The magnetization curve of the spin-1 XXZ sawtooth chain with single-ion anisotropy

Each cell n ∈ ℤ has spins aₙ and bₙ of length 1 (ħ = 1), and

H = H₀ − h Sᶻ_total, with H₀ = Σₙ [aˣₙbˣₙ + aʸₙbʸₙ + bˣₙaˣₙ₊₁ + bʸₙaʸₙ₊₁ + 0.5 (aᶻₙbᶻₙ + bᶻₙaᶻₙ₊₁ + aᶻₙaᶻₙ₊₁) + aˣₙaˣₙ₊₁ + aʸₙaʸₙ₊₁ + (aᶻₙ)² + (bᶻₙ)²].

Bound M, the ground state's Sᶻ per cell, for h ≥ 0.

Bounds on energies, M and h are rounded outwards (lower ones down, upper ones up). Widths come from the printed bounds.

Let e(h) be the ground-state energy per cell. At h = 2.4, the translates of

K = aˣ₁bˣ₁ + aʸ₁bʸ₁ + bˣ₁aˣ₂ + bʸ₁aʸ₂ + 0.5 aᶻ₁bᶻ₁ + 0.5 bᶻ₁aᶻ₂ + aˣ₁aˣ₂ + aʸ₁aʸ₂ + 0.5 aᶻ₁aᶻ₂ + 0.5 (aᶻ₁)² + 0.5 (aᶻ₂)² + (bᶻ₁)² − 1.2 aᶻ₁ − 1.2 aᶻ₂ − 2.4 bᶻ₁

add up to H. The lowest sectors of K begin at −1.730 for total Sᶻ = 0 (7 states), −2.708 for 1 (6), −2.6 for 2 (3) and −1.3 for 3 (1). So e(2.4) ≥ −2.708.

Below, L ≤ e comes in the same way from clusters of up to seven spins, with optimized weights. These are separate certificates, which are not printed, and L(2.4) = −2.546 improves on the bound from K. A matrix-product state with ⟨H₀⟩ ≤ ε and magnetization m (both rounded safely) gives e ≤ U = ε − hm, rounded up. Reversing all spins shows that M ≥ 0 for h > 0. A ground state at h is a trial state at h′, so (h′ − h)M ≤ U(h) − L(h′), and the best h′ on each side gives the last column. A cluster certificate proves M = 2 for h > 5.001.

h | ε | m | U | L | proved M
0 | −1.2127 | 0 | −1.2127 | −1.224 | within ±0.049
0.4 | −1.2127 | 0 | −1.2127 | −1.232 | 0 to 0.12
0.8 | −1.0799 | 0.1749 | −1.2198 | −1.259 | 0 to 0.45
1.2 | −0.7378 | 0.5306 | −1.3745 | −1.396 | 0.28 to 0.83
1.6 | −0.0834 | 1 | −1.6834 | −1.704 | 0.71 to 1.07
2 | −0.0834 | 1 | −2.0834 | −2.109 | 0.94 to 1.16
2.4 | 0.2937 | 1.1653 | −2.503 | −2.546 | 0.99 to 1.35
2.8 | 0.6675 | 1.3099 | −3.0002 | −3.043 | 1.13 to 1.47
3.2 | 0.9948 | 1.4192 | −3.5466 | −3.588 | 1.25 to 1.56
3.6 | 1.3163 | 1.5138 | −4.1333 | −4.182 | 1.36 to 1.65
4 | 1.6608 | 1.6045 | −4.7572 | −4.792 | 1.46 to 1.74
4.4 | 2.0705 | 1.7019 | −5.4178 | −5.451 | 1.56 to 1.84
4.8 | 2.6624 | 1.8302 | −6.1225 | −6.15001 | 1.67 to 1.95
5.2 | 3.5 | 2 | −6.9 | −6.9 | 2

The trial energy −1.2127 exceeds L(0.8) by at most 0.0463, so M ≤ 0.0463/(0.8 − h) below 0.8. For 0 < h ≤ 0.3, this keeps M within 0 to 0.093. The trial state at h = 0 has, averaged over n, ⟨aˣₙbˣₙ + aʸₙbʸₙ⟩ = −0.541, ⟨bˣₙaˣₙ₊₁ + bʸₙaʸₙ₊₁⟩ = −0.541, ⟨aᶻₙbᶻₙ⟩ = −0.066, ⟨bᶻₙaᶻₙ₊₁⟩ = −0.066, ⟨aˣₙaˣₙ₊₁ + aʸₙaʸₙ₊₁⟩ = −0.420, ⟨aᶻₙaᶻₙ₊₁⟩ = −0.045, ⟨(aᶻₙ)²⟩ = 0.229 and ⟨(bᶻₙ)²⟩ = 0.149.

The trial states stay at m ≈ 1 (1/2 of saturation) from h = 1.6 to 2, but with U − L up to 0.0256 there, M is held only loosely. The trial state at h = 1.6 has, averaged over n, ⟨aᶻₙ⟩ = 0.165, ⟨bᶻₙ⟩ = 0.835, ⟨aˣₙbˣₙ + aʸₙbʸₙ⟩ = −0.372, ⟨bˣₙaˣₙ₊₁ + bʸₙaʸₙ₊₁⟩ = −0.372, ⟨aᶻₙbᶻₙ⟩ = 0.070, ⟨bᶻₙaᶻₙ₊₁⟩ = 0.070, ⟨aˣₙaˣₙ₊₁ + aʸₙaʸₙ₊₁⟩ = −0.549, ⟨aᶻₙaᶻₙ₊₁⟩ = −0.032, ⟨(aᶻₙ)²⟩ = 0.295 and ⟨(bᶻₙ)²⟩ = 0.859.

At h = 2, the rows 1.6 and 2.4 give (−1.704 + 2.0834)/0.4 ≤ M ≤ (−2.0834 + 2.546)/0.4. That interval depends on the cluster (a run of sites in the order a₁, b₁, a₂, …) as follows.

best of up to three clusters of each length, by the sum of both L | L(1.6) | L(2.4) | M(2) | width, as a part of saturation | time
a₁b₁a₂ | −1.955 | −2.708 | 0.32 to 1.57 | 63% | 0.05 s
a₁…b₂ | −1.921 | −2.698 | 0.40 to 1.54 | 57% | 0.1 s
a₁…a₃ | −1.739 | −2.575 | 0.86 to 1.23 | 19% | 0.3 s
a₁…b₃ | −1.739 | −2.574 | 0.86 to 1.23 | 19% | 1 s
first table (up to 7 spins) | −1.704 | −2.546 | 0.94 to 1.16 | 11% | 4 s

The rounded table can't prove an exactly flat plateau, but it limits how wide one can be. A state of magnetization M has ⟨H₀⟩ ≥ L + hM for every row of the first table. To be a ground state it must lie at or below every trial energy, which is possible only between the fields listed here for chosen values of M.

M | ⟨H₀⟩ ≥ | lowest h | highest h
0 | −1.224 | 0 | (−1.0799 + 1.224)/0.1749 ≤ 0.83
1 | −0.104 | (−0.104 + 0.7378)/(1 − 0.5306) ≥ 1.35 | (0.2937 + 0.104)/(1.1653 − 1) ≤ 2.41